Spin-1 Ising chain, with J₁, J₂, K₂, L, W and D

An infinite chain has spins S = 0 or ±1. The energy is the sum over i of w = J₁Sᵢ₋₁Sᵢ + J₂Sᵢ₋₂Sᵢ + K₂Sᵢ₋₂²Sᵢ² + LSᵢ₋₂Sᵢ₋₁²Sᵢ + WSᵢ₋₂Sᵢ₋₁Sᵢ + DSᵢ². Bound the least energy per site, E₀, over all sequences, for (J₁, J₂, K₂, L, W, D) = (1, −1, 5, 5, 4, −1), (3, −1, 3, 3, −1, −2) and (8, 2, 7, 6, 1, 1).

A sequence is a walk v → v′ on 9 states, the last two symbols, and w(x) is the cost of appending x. For any function u, u(v′) − u(v) telescopes, so E₀ ≥ min [w + u(v′) − u(v)] over all steps. Any cycle's mean cost is an upper bound, and the best u reaches the minimum mean cycle.

For (1, −1, 5, 5, 4, −1), no step is cheaper than appending − to ++, so E₀ ≥ −1 + 1 + 5 − 5 − 4 − 1 = −5. Let fₖ(v) = min [w + fₖ₋₁(v′)], with f₀ = 0, be the least cost of k steps from v.

v | w(+) | w(0) | w(−) | f₁ | f₂ | f₃ | f₄ | f₅
++ | 13 | 0 | −5 | −5 | −5 | −5 | −10 | −10
+0 | 3 | 0 | 5 | 0 | −1 | −3 | −6 | −11
+− | 3 | 0 | 5 | 0 | 0 | −5 | −5 | −7
0+ | 0 | 0 | −2 | −2 | −5 | −5 | −7 | −10
00 | −1 | 0 | −1 | −1 | −3 | −6 | −11 | −11
0− | −2 | 0 | 0 | −2 | −5 | −10 | −10 | −10
−+ | −3 | 0 | 11 | −3 | −8 | −8 | −8 | −13
−0 | 5 | 0 | 3 | 0 | −1 | −3 | −7 | −11
−− | 3 | 0 | 5 | 0 | 0 | −5 | −5 | −7

Cutting the walk into free pieces of k steps gives E₀ ≥ min fₖ/k = −5, −4, −10/3, −11/4, −13/5. Karp's algorithm finds the cycle (++−00−), which gives E₀ ≤ −11/6, leaving gaps of 21%, 15%, 10%, 6.2%, 5.2%. Gaps are relative to the full range of the energy per site, from the minimum to the maximum mean cycle, 89/6. Take u = min [fₖ + (11/6)k] over k = 0 to 5. Then no excess Δ = w + u(v′) − u(v) + 11/6 is negative:

v | u | Δ(+) | Δ(0) | Δ(−)
++ | −19/6 | 89/6 | 19/6 | 0
+0 | −11/6 | 16/3 | 0 | 25/6
+− | 0 | 1/2 | 0 | 41/6
0+ | −4/3 | 0 | 4/3 | 7/6
00 | −11/3 | 19/6 | 11/6 | 0
0− | −9/2 | 0 | 9/2 | 19/3
−+ | −13/3 | 0 | 13/3 | 103/6
−0 | −11/6 | 22/3 | 0 | 13/6
−− | 0 | 1/2 | 0 | 41/6

Δ vanishes along 0− → −+ → ++ → +− → −0 → 00 → 0−, which repeats (++−00−), so E₀ = (2K₂ + 4D − J₁ − 2J₂ − 2L − 2W)/6 = −11/6. No other cycle ties. A cheapest fault, …(++−00−) ++−++−00− (++−00−)…, pays 1/2 on +− → −+. Now vary L alone. As E₀ is concave, certificates at the crossings and limits (not shown) prove the whole table.

a ground state | E₀ | range
(−) | L | L ≤ −5/4
(+00+−) | (L − 5)/5 | −5/4 ≤ L ≤ 5/4
(+00−) | −3/4 | 5/4 ≤ L ≤ 7/4
(++−00−) | (−1 − 2L)/6 | 7/4 ≤ L ≤ 31/4
(++−−) | 5 − L | L ≥ 31/4

For (3, −1, 3, 3, −1, −2), no step is cheaper than appending − to 0+, so E₀ ≥ −3 − 2 = −5.

v | w(+) | w(0) | w(−) | f₁ | f₂ | f₃ | f₄ | f₅
++ | 5 | 0 | −3 | −3 | −3 | −7 | −8 | −10
+0 | 0 | 0 | 2 | 0 | −5 | −7 | −9 | −11
+− | 1 | 0 | 1 | 0 | −4 | −5 | −7 | −9
0+ | 1 | 0 | −5 | −5 | −5 | −9 | −10 | −12
00 | −2 | 0 | −2 | −2 | −7 | −8 | −11 | −12
0− | −5 | 0 | 1 | −5 | −6 | −6 | −10 | −12
−+ | 3 | 0 | −1 | −1 | −1 | −5 | −7 | −9
−0 | 2 | 0 | 0 | 0 | −5 | −7 | −8 | −11
−− | −5 | 0 | 7 | −5 | −6 | −6 | −10 | −12

So E₀ ≥ min fₖ/k = −5, −7/2, −3, −11/4, −12/5. Karp's algorithm finds the cycle (+00+−−), which gives E₀ ≤ −11/6, leaving gaps of 36%, 19%, 13%, 10%, 6.4%. Gaps are relative to the full range, 53/6. Take u = min [fₖ + (11/6)k] over k = 0 to 5. Then no excess Δ = w + u(v′) − u(v) + 11/6 is negative:

v | u | Δ(+) | Δ(0) | Δ(−)
++ | −3/2 | 41/6 | 3/2 | 0
+0 | −11/6 | 1/6 | 0 | 5/2
+− | −1/3 | 19/6 | 1/3 | 0
0+ | −7/2 | 29/6 | 7/2 | 0
00 | −11/3 | 0 | 11/6 | 1/3
0− | −19/6 | 0 | 19/6 | 17/6
−+ | 0 | 10/3 | 0 | 1/2
−0 | −11/6 | 13/6 | 0 | 1/2
−− | −19/6 | 0 | 19/6 | 53/6

Δ vanishes along −− → −+ → +0 → 00 → 0+ → +− → −−, which repeats (+00+−−), so E₀ = (2K₂ + 2W + 4D − J₁ − 2J₂ − 2L)/6 = −11/6. No other cycle ties. A cheapest fault, …(+00+−−) +0+−− (+00+−−)…, pays 1/6 on +0 → 0+. Now vary D alone.

a ground state | E₀ | range
(+−−) | (1 + 3D)/3 | D ≤ −8/3
(+0+−−) | (4D − 1)/5 | −8/3 ≤ D ≤ −9/4
(+00+−−) | (4D − 3)/6 | −9/4 ≤ D ≤ −3/2
(+00−) | (2D − 3)/4 | −3/2 ≤ D ≤ 3/2
(0) | 0 | D ≥ 3/2

For (8, 2, 7, 6, 1, 1), no step is cheaper than appending − to ++, so E₀ ≥ −8 − 2 + 7 − 6 − 1 + 1 = −9.

v | w(+) | w(0) | w(−) | f₁ | f₂ | f₃ | f₄
++ | 25 | 0 | −9 | −9 | −9 | −9 | −10
+0 | 10 | 0 | 6 | 0 | −1 | −6 | −6
+− | 7 | 0 | 9 | 0 | 0 | −1 | −6
0+ | 9 | 0 | −7 | −7 | −7 | −7 | −8
00 | 1 | 0 | 1 | 0 | −6 | −6 | −8
0− | −7 | 0 | 9 | −7 | −7 | −9 | −9
−+ | 7 | 0 | 9 | 0 | −2 | −2 | −6
−0 | 6 | 0 | 10 | 0 | −1 | −6 | −6
−− | −7 | 0 | 23 | −7 | −7 | −9 | −9

So E₀ ≥ min fₖ/k = −9, −9/2, −3, −5/2. Karp's algorithm finds the cycle (+00−), which gives E₀ ≤ −3/2, leaving gaps of 28%, 11%, 5.7%, 3.8%. Gaps are relative to the full range, 53/2. Take u = min [fₖ + (3/2)k] over k = 0 to 4. Then no excess Δ = w + u(v′) − u(v) + 3/2 is negative:

v | u | Δ(+) | Δ(0) | Δ(−)
++ | −15/2 | 53/2 | 15/2 | 0
+0 | −3/2 | 15/2 | 0 | 7/2
+− | 0 | 17/2 | 0 | 5
0+ | −11/2 | 17/2 | 11/2 | 0
00 | −3 | 0 | 3/2 | 0
0− | −11/2 | 0 | 11/2 | 21/2
−+ | 0 | 1 | 0 | 21/2
−0 | −3/2 | 7/2 | 0 | 15/2
−− | −11/2 | 0 | 11/2 | 49/2

Δ vanishes along 0− → −+ → +0 → 00 → 0−, which repeats (+00−), so E₀ = (2D − J₁)/4 = −3/2. Other cycles, such as (+−00), have no excess either. In all, 8 steps on 7 states lie on such cycles. The largest eigenvalue of their adjacency matrix is the root 1.1892 of x⁴ − 2, whose logarithm, 0.173, is the residual entropy per site. Now vary L alone.

a ground state | E₀ | range
(+−) | 2 + L | L ≤ −15/4
(+00+−) | (L − 5)/5 | −15/4 ≤ L ≤ −5/2
(+00−) | −3/2 | −5/2 ≤ L ≤ 13/2
(++−00−) | (2 − L)/3 | 13/2 ≤ L ≤ 8
(++−−) | 6 − L | L ≥ 8